A lower bound worked in full for the ketenyl radical (HCCO), (3e, 3o)

The model geometry is linear, with these bond lengths in Å: C1–C2 1.27; C2–O 1.18; C1–H 1.07. H is the Coulomb Hamiltonian of 3 electrons in the 3 natural orbitals of a ²B₁ CASSCF/cc-pVDZ solution, with 9 inner orbitals (6 a₁, 1 b₁, 2 b₂) kept full.

Orbitals (C2v labels; main atomic weights):
1 (a₁): σ(C1–H); H 1s 39%, C1 2p 34%
2 (b₁): mixed π; C1 2p 72%, O 2p 14%
3 (a₁): σ*(C1–H); H 1s 56%, C1 2s 28%

With E_pq = Σ_σ a†_pσ a_qσ, and leaving out the constant energy of the nuclei and inner orbitals, H = Σ h_pq E_pq + ½ Σ (pq|rs)(E_pq E_rs − δ_qr E_ps). The integrals below, rounded to whole millihartrees (mEh), define this finite model, whose lower bounds say nothing about the continuum. Those not related to them by permutation symmetry are zero.
h₁₁ = −1868, h₂₂ = −1235, h₃₃ = −939, h₁₃ = −83
(11|11) = 701, (22|22) = 464, (33|33) = 710, (11|22) = 418, (11|33) = 675, (22|33) = 413
(12|12) = 33, (13|13) = 162, (23|23) = 27
(11|13) = 3, (12|23) = 26, (13|22) = 89, (13|33) = −36

Enclose its lowest doublet energy E by a trial state and a certificate short enough to check.

Energy bounds are rounded outwards (lower ones down, upper ones up), and floors on eigenvalues and the certificate's constant are rounded down. Gaps come from the printed energies.

The determinant Φ with occupations |210⟩ has E₀ = 2h₁₁ + h₂₂ + (11|11) + 2(11|22) − (12|12) = −3467. These orthogonal functions have its spin:
E₃₁²Φ/2, with coupling to Φ (13|13) = 162, lies −2h₁₁ + 2h₃₃ − (11|11) + (33|33) − 2(11|22) + 2(22|33) + (12|12) − (23|23) = 1863 above it
E₂₁E₃₂Φ, with squared norm 2 and coupling to Φ −h₁₃ − (11|13) + 2(12|23) − (13|22) = 43
On Φ and these, H − E₀ has the lower triangle [0; 162, 1863; 43, 4, 1739]. The coefficients 1, −0.09, −0.02 give E ≤ −3467 − 15.0797/1.0089 ≤ −3481.94. Full CI, which is numerically exact, gives E ≤ −3482.441, so the correlation energy E₀ − E is 15.441 mEh.

On 3 electrons, H is a sum over pairs of K = (h + h′)/2 + v, where h and h′ act on the pair's two electrons and v is their repulsion. A doublet has on average 1.5 singlet and 1.5 triplet pairs. Each costs at least K's lowest eigenvalue for its spin (the D condition). The normalized pair 11 has 2×(−1868)/2 + 701 = −1167.0, and 12 has (−1868 − 1235)/2 + 418 ± 33. Here are K's blocks, as rounded lower triangles, each with a floor on its eigenvalues that was proved by exact elimination.
Singlet 11, 13, 22, 33: [−1167.0; −54.4, −566.5; 33.0, 36.8, −771.0; 162.0, −109.6, 27.0, −229.0] ≥ −1198.5
Singlet 12, 23: [−1100.5; 73.5, −647.0] ≥ −1112.2
Triplet 12, 23: [−1166.5; −21.5, −701.0] ≥ −1167.5
Triplet 13: −890.5
So E ≥ −1.5×1198.5 − 1.5×1167.5 = −3549.0, a gap of 431% of the correlation energy.

Holes give the Q condition. The full shell has the Fock elements F₁₁ = −1868 + 701 + 2×418 − 33 + 2×675 − 162 = 824, F₂₂ = −1235 + 464 + 2×418 − 33 + 2×413 − 27 = 831, F₃₃ = −939 + 710 + 2×675 − 162 + 2×413 − 27 = 1758 and F₁₃ = 36, and the energy tr(h + F) = −629. Its 3 holes have −F for h and the same repulsion, and form 1.5 singlet and 1.5 triplet pairs.
Singlet 11, 13, 22, 33: [−123.0; −21.2, −454.0; 33.0, 36.8, −367.0; 162.0, −76.4, 27.0, −1048.0] ≥ −1084.7
Singlet 12, 23: [−376.5; 97.0, −854.5] ≥ −873.5
Triplet 12, 23: [−442.5; −45.0, −908.5] ≥ −912.9
Triplet 13: −778.0
So E ≥ −629 − 1.5×1084.7 − 1.5×912.9 = −3625.4, a gap of 926%.

Subtracting squares first does better. Let γ_pq = ⟨E_pq⟩ and Γ_pq,rs = Σ_στ ⟨a†_pσ a†_qτ a_sτ a_rσ⟩ = Γ_qp,sr = Γ_rs,pq in a real state, so that ⟨H⟩ = Σ h_pq γ_pq + ½ Σ (pr|qs) Γ_pq,rs. ‖B‖² is ⟨B†B⟩ summed over any spin components, P†_pq = a†_p↑a†_q↓ + a†_q↑a†_p↓ (one term if p = q), and σ_pq = a†_p σ a_q with Pauli's matrices.
s₁ = ‖P†₁₃ − 0.23P†₁₁ − 0.02P†₃₃‖² = 2.0533 − 1.0529γ₁₁ − 1.0004γ₃₃ + 0.5γ₁₃ + 0.02645Γ₁₁,₁₁ + Γ₁₃,₁₃ + Γ₁₃,₃₁ + 0.0002Γ₃₃,₃₃ − 0.46Γ₁₁,₁₃ + 0.0046Γ₁₁,₃₃ − 0.04Γ₁₃,₃₃
s₂ = ‖σ₁₃ − 0.09σ₃₁ − 0.05σ₂₂‖² = 0.0243γ₁₁ + 0.0075γ₂₂ + 3γ₃₃ − 2.0162Γ₁₃,₁₃ − 1.0081Γ₁₃,₃₁ − 0.0075Γ₂₂,₂₂ + 0.54Γ₁₁,₃₃ + 0.182Γ₁₂,₂₃ + 0.091Γ₁₂,₃₂
s₃ = ‖P†₂₂ + 0.27P†₁₁‖² = 1.0729 − 0.0729γ₁₁ − γ₂₂ + 0.03645Γ₁₁,₁₁ + 0.5Γ₂₂,₂₂ + 0.27Γ₁₁,₂₂

In ⟨H⟩ − 277.7s₁ − 284.8s₂ − 115.7s₃, these coefficients change:
constant: −2.0533×277.7 − 1.0729×115.7 ≥ −694.34
γ₁₁: −1868 + 1.0529×277.7 − 0.0243×284.8 + 0.0729×115.7 ≈ −1574.1
γ₂₂: −1235 − 0.0075×284.8 + 115.7 ≈ −1121.44
γ₃₃: −939 + 1.0004×277.7 − 3×284.8 ≈ −1515.59
γ₁₃: −166 − 0.5×277.7 = −304.85
Γ₁₁,₁₁: 350.5 − 0.02645×277.7 − 0.03645×115.7 ≈ 338.94
Γ₁₃,₁₃: 675 − 277.7 + 2.0162×284.8 ≈ 971.51
Γ₁₃,₃₁: 162 − 277.7 + 1.0081×284.8 ≈ 171.41
Γ₂₂,₂₂: 232 + 0.0075×284.8 − 0.5×115.7 ≈ 176.29
Γ₃₃,₃₃: 355 − 0.0002×277.7 ≈ 354.94
Γ₁₁,₁₃: 6 + 0.46×277.7 ≈ 133.74
Γ₁₁,₂₂: 33 − 0.27×115.7 ≈ 1.76
Γ₁₁,₃₃: 162 − 0.0046×277.7 − 0.54×284.8 ≈ 6.93
Γ₁₂,₂₃: 52 − 0.182×284.8 ≈ 0.17
Γ₁₂,₃₂: 178 − 0.091×284.8 ≈ 152.08
Γ₁₃,₃₃: −72 + 0.04×277.7 ≈ −60.89
Sharing each, unrounded, among its equal moments gives new integrals, and a new K.
Singlet 11, 13, 22, 33: [−896.22; −13.21, −401.92; 1.76, 36.77, −768.86; 6.93, −150.84, 27.00, −805.70] ≥ −896.77
Singlet 12, 23: [−896.77; −0.09, −878.51] ≥ −896.78
Triplet 12, 23: [−962.77; 0.25, −932.51] ≥ −962.78
Triplet 13: at least −744.74
So E ≥ −694.34 − 1.5×896.78 − 1.5×962.78 = −3483.68, a gap of 8.0%, and with the short trial state −3483.68 ≤ E ≤ −3481.94.

What each square buys, with the weights optimized afresh each time:
square | E ≥ with those up to it | E ≥ with all but it
s₁ | −3500.4 | −3538.6
s₂ | −3493.3 | −3497.5
s₃ | −3483.7 | −3493.3

A semidefinite program over all squares of aa, a†a† and a†a (DQG) certifies −3482.946 (a gap of 3.3%, in 0.03 s). Adding T1 and T2′, the sums of two squares of cubic operators whose three-electron terms cancel, gives −3482.442 (exact but for rounding).